A one-dimensional cluster A₃BC with contact forces

The real line holds three bosons A of mass 2, one particle B of mass 1 and a fixed centre C. H = Σpᵢ²/2mᵢ + Σgᵢⱼδ(xᵢ − xⱼ) over ten pairs (ħ = 1), where g(AA) = 0, g(AB) = −1, g(AC) = −1 and g(BC) = 1. Is A₃BC stable, and where is the bottom E of its spectrum?

Decimal bounds, including those on the margin of stability, are rounded outwards (lower ones down, upper ones up). Percentages come from the printed bounds.

A pair of reduced mass μ has the cusp exp(−κ|x|), with κ = −μg: κ(AA) = 0 × 1 = 0, κ(AB) = 1 × 2/3 = 2/3, κ(AC) = 1 × 2 = 2 and κ(BC) = −1 × 1 = −1. So AB is bound at −½ × 2/3 × 1 = −1/3 and AC is bound at −½ × 2 × 1 = −1.

Share each particle's kinetic energy equally among its attractive pairs (two for A, three for B), which then have reduced masses μ(AB) = 12/7 and μ(AC) = 4. Dropping the BC repulsion leaves E ≥ −Σμg²/2 = −60/7 ≥ −8.5715.

Barta: E is at least the least Hψ/ψ of any positive ψ. The product ψ of the ten cusps cancels every δ, and decays in each gap at the rate a = Σκ of the pairs spanning it. With vᵢ = −∂ᵢ ln ψ/mᵢ, the ten orderings up to reflection have
ordering | a | v | Hψ/ψ = −Σ½mv² | probability, rounded to sum to 1
AAABC | 8/3, 16/3, 8, 5 | −4/3, −4/3, −4/3, 3, 0 | −59/6 | 0.0113
AAACB | 8/3, 16/3, 8, 1 | −4/3, −4/3, −4/3, 0, 1 | −35/6 | 0.0565
AABAC | 8/3, 16/3, 11/3, 5 | −4/3, −4/3, 5/3, −2/3, 0 | −97/18 | 0.0247
AABCA | 8/3, 16/3, 11/3, 8/3 | −4/3, −4/3, 5/3, 0, 4/3 | −121/18 | 0.0463
AACAB | 8/3, 16/3, 7/3, 1 | −4/3, −4/3, 0, 2/3, 1 | −9/2 | 0.1939
AACBA | 8/3, 16/3, 7/3, 8/3 | −4/3, −4/3, 0, −1/3, 4/3 | −97/18 | 0.0727
ABAAC | 8/3, 7/3, 11/3, 5 | −4/3, 1/3, −2/3, −2/3, 0 | −49/18 | 0.0564
ABACA | 8/3, 7/3, 11/3, 8/3 | −4/3, 1/3, −2/3, 0, 4/3 | −73/18 | 0.1058
ACAAB | 8/3, 11/3, 7/3, 1 | −4/3, 0, 2/3, 2/3, 1 | −19/6 | 0.2820
BAAAC | 1, 7/3, 11/3, 5 | −1, −2/3, −2/3, −2/3, 0 | −11/6 | 0.1504
The least value, in AAABC, proves E ≥ −59/6 ≥ −9.8334. The probabilities go as 1/Πa, and averaging with their unrounded values gives E ≤ −6639/1702 ≤ −3.9007.

The v need not be a gradient. Squaring ∂ᵢ + mᵢvᵢ proves E ≥ −max Σ½mv² whenever the separation speeds of two neighbours, before and after their exchange, add up to at least −2g: 0 for AA, 2 for AB, 2 for AC and −2 for BC. The centre C keeps v = 0. The optimum rounds to this, with v reversed and negated in mirror images.
ordering | v | Σ½mv²
AAABC | −0.58, −0.58, −0.58, 2.56, 0 | 4.286
AAACB | −1.17, −1.17, −1.17, 0, 0.56 | 4.2635
AABAC | −1.33, −1.33, 0.32, −0.82, 0 | 4.2614
AABCA | −0.92, −0.92, 1.57, 0, 1.18 | 4.31765
AACAB | −1.18, −1.18, 0, 0.83, 1.28 | 4.2929
AACBA | −1.21, −1.21, 0, −0.43, 1.12 | 4.27505
ABAAC | −1.66, −1.05, −0.7, −0.7, 0 | 4.28685
ABACA | −1.39, −0.3, −0.79, 0, 1.3 | 4.2912
ACAAB | −1.2, 0, 0.82, 0.82, 1.73 | 4.28125
BAAAC | −2.19, −0.8, −0.8, −0.8, 0 | 4.31805
In AACAB, for instance, AA has 2 × 0 = 0, AC has 1.18 + 0.82 = 2 with ACAAB, CA has 0.83 + 1.17 = 2 with AAACB and AB has 0.45 + 1.55 = 2 with AACBA. Hence E ≥ −4.31805.

For an upper bound, let the rate in a gap depend freely on the two groups that it separates: a = 2.5 for A–A₂BC, 1.4 for B–A₃C, 5.7 for C–A₃B, 5 for A₂–ABC, 2.8 for AB–A₂C, 4.2 for AC–A₂B and 7.5 for BC–A₃.
ordering | probability, rounded to sum to 1 | v | Σ½mv² | contacts Σga
AAABC | 0.0175 | −1.25, −1.25, −1.25, 1.8, 0 | 6.308 | −7.5 + 5.7 = −1.8
AAACB | 0.0713 | −1.25, −1.25, −1.25, 0, 1.4 | 5.668 | −7.5 + 1.4 = −6.1
AABAC | 0.0313 | −1.25, −1.25, 0.8, −0.75, 0 | 4.008 | −5 − 4.2 − 5.7 = −14.9
AABCA | 0.0713 | −1.25, −1.25, 0.8, 0, 1.25 | 5.008 | −5 + 4.2 − 2.5 = −3.3
AACAB | 0.1911 | −1.25, −1.25, 0, 0.7, 1.4 | 4.595 | −5 − 2.8 − 1.4 = −9.2
AACBA | 0.1070 | −1.25, −1.25, 0, 0.3, 1.25 | 4.733 | −5 + 2.8 − 2.5 = −4.7
ABAAC | 0.0559 | −1.25, −0.3, −0.7, −0.75, 0 | 2.660 | −2.5 − 2.8 − 5.7 = −11
ABACA | 0.1274 | −1.25, −0.3, −0.7, 0, 1.25 | 3.660 | −2.5 − 2.8 − 4.2 − 2.5 = −12
ACAAB | 0.2274 | −1.25, 0, 0.7, 0.7, 1.4 | 3.523 | −2.5 − 4.2 − 1.4 = −8.1
BAAAC | 0.0998 | −1.4, −0.7, −0.7, −0.75, 0 | 2.523 | −1.4 − 5.7 = −7.1
The unrounded entries give E ≤ −4.0733, and sums of 3, 8 and 24 such functions, with identical particles told apart and then symmetrized, give −4.0963, −4.1288 and −4.1438 (2.7 s).

Against E ≤ −4.1438, relative gaps are 107% for shared kinetic energy, 137% for Barta and 3.5% for the unrounded v, whose bound is −4.2884 (20 ms). Dropping the BC repulsion lowers that to −5.168. Uncertified, the optimum's multipliers (and the trial state) give probability 0.190 (0.218) to ACAAB, 0.201 (0.214) to AACAB and 0.118 (0.123) to ABACA, the trial state's three likeliest orderings, while ⟨δ⟩ is 1.09 (1.09) for AA, 0.97 (0.91) for AB, 2.06 (2.08) for AC and 0.51 (0.72) for BC.

The same bound on the fragments gives thresholds of −3 for B + A₃C, at least −2.6460 for A + A₂BC, −7/3 for AB + A₂C, at least −1.7640 for AC + A₂B, at least −1.2510 for C + A₃B, at least −1.2415 for A₂ + ABC and 0 for BC + A₃. So A₃BC is stable, by at least 1.1438 and at most 1.2884, against B + A₃C.